Inner projections for two particles on a 3-sphere, with dipolar repulsion

Two spin-½ fermions on the surface of a 3-sphere in ℝ⁴ have H = −½(∇₁² + ∇₂²) + V, with V = 30/r³ along the chord r, for unit radius. E is the lowest level of symmetry ¹D°, whose states are functions of r times (x₁y₂ − x₂y₁)(z₁ − z₂) + (x₁z₂ − x₂z₁)(y₁ − y₂).

Bounds are rounded outwards (lower ones down, upper ones up). Gaps come from the printed numbers.

Write the state as f(r) times the free state with orbital momenta 1 and 2. On f, H = 11/2 + K + V, and means ⟨…⟩ have the weight r⁶(4 − r²)^(3/2) on [0, 2]. Here Krᵏ = ¼k(k + 10) rᵏ − k(k + 5) rᵏ⁻², so Kr = −6/r + (11/4)r and Kr² = −14 + 6r². Its levels are 0, 6, 14, 24, … ⟨Krᵏ⟩ = 0 and ⟨r⟩ = μ = (16384/3465)/π ≈ 1.505105 give ⟨r⁻¹⟩ = (11/24)μ, ⟨r²⟩ = 7/3, ⟨r³⟩ = (32/13)μ, ⟨r⁴⟩ = 6, ⟨r⁵⟩ = (256/39)μ, ⟨r⁶⟩ = 33/2 and ⟨r⁷⟩ = (4096/221)μ.

Schwarz's inequality gives V ≥ |g⟩⟨g|/⟨g²/V⟩ for any g. Choosing g = (K − ε)f makes this weaker repulsion solvable: it lifts as many of K's levels above ε as the quadratic form G = ⟨fg⟩ + ⟨g²/V⟩ has negative directions. Try f = 1, with Kf = 0 and 1/V = r³/30:
⟨r³f²⟩ = ⟨r³⟩ = (32/13)μ.
So G ≈ 0.12350ε² − ε, negative from 0 to 8.097. K's next level is 6, so this proves only E − 11/2 ≥ 6.

At ε = 7.722, two levels must be lifted:
f = 1 + 0.451r − 0.64r²
g = −2.706/r + 1.238 − 2.242372r + 1.10208r²
⟨fg⟩ ≈ −0.4877
⟨g²/V⟩ ≈ 0.1964;
f = 1 − 2.59r + 1.82r²
g = 15.54/r − 33.202 + 12.87748r − 3.13404r²
⟨fg⟩ ≈ ⟨15.54/r − 73.4506 + 127.15346r − 96.914353r² + 31.554177r³ − 5.7039528r⁴⟩ ≈ −14.8041
⟨g²/V⟩ ≈ ⟨8.04972r − 34.397272r² + 50.086829r³ − 31.750738r⁴ + 12.464743r⁵ − 2.6905692r⁶ + 0.32740689r⁷⟩ ≈ 14.8026.
G ≈ [[−0.2913, −0.000614], [−0.000614, −0.0015]] is negative definite, so E − 11/2 ≥ 7.722. Bazley's projection on 1, 2, 4, 8 and 16 of K's eigenfunctions gives 6.000, 7.695, 7.72462, 7.72481705 and 7.724817179.

Building f from the first n of 1, r, r², …, with Rayleigh–Ritz in the same, encloses E − 11/2. Gaps are relative to V's shift of this level, about 7.72.
n | lower | upper | gap | time
2 | 7.58 | 8.08 | 6.5% | 10 ms
3 | 7.7226 | 7.7305 | 0.10% | 10 ms
4 | 7.72473 | 7.72497 | 0.0031% | 10 ms
6 | 7.72481708 | 7.72481775 | 8.7×10⁻⁶% | 20 ms
8 | 7.724817155 | 7.724817204 | 6.3×10⁻⁷% | 30 ms
So, with Bazley's lower bound, 13.224817179 ≤ E ≤ 13.224817204.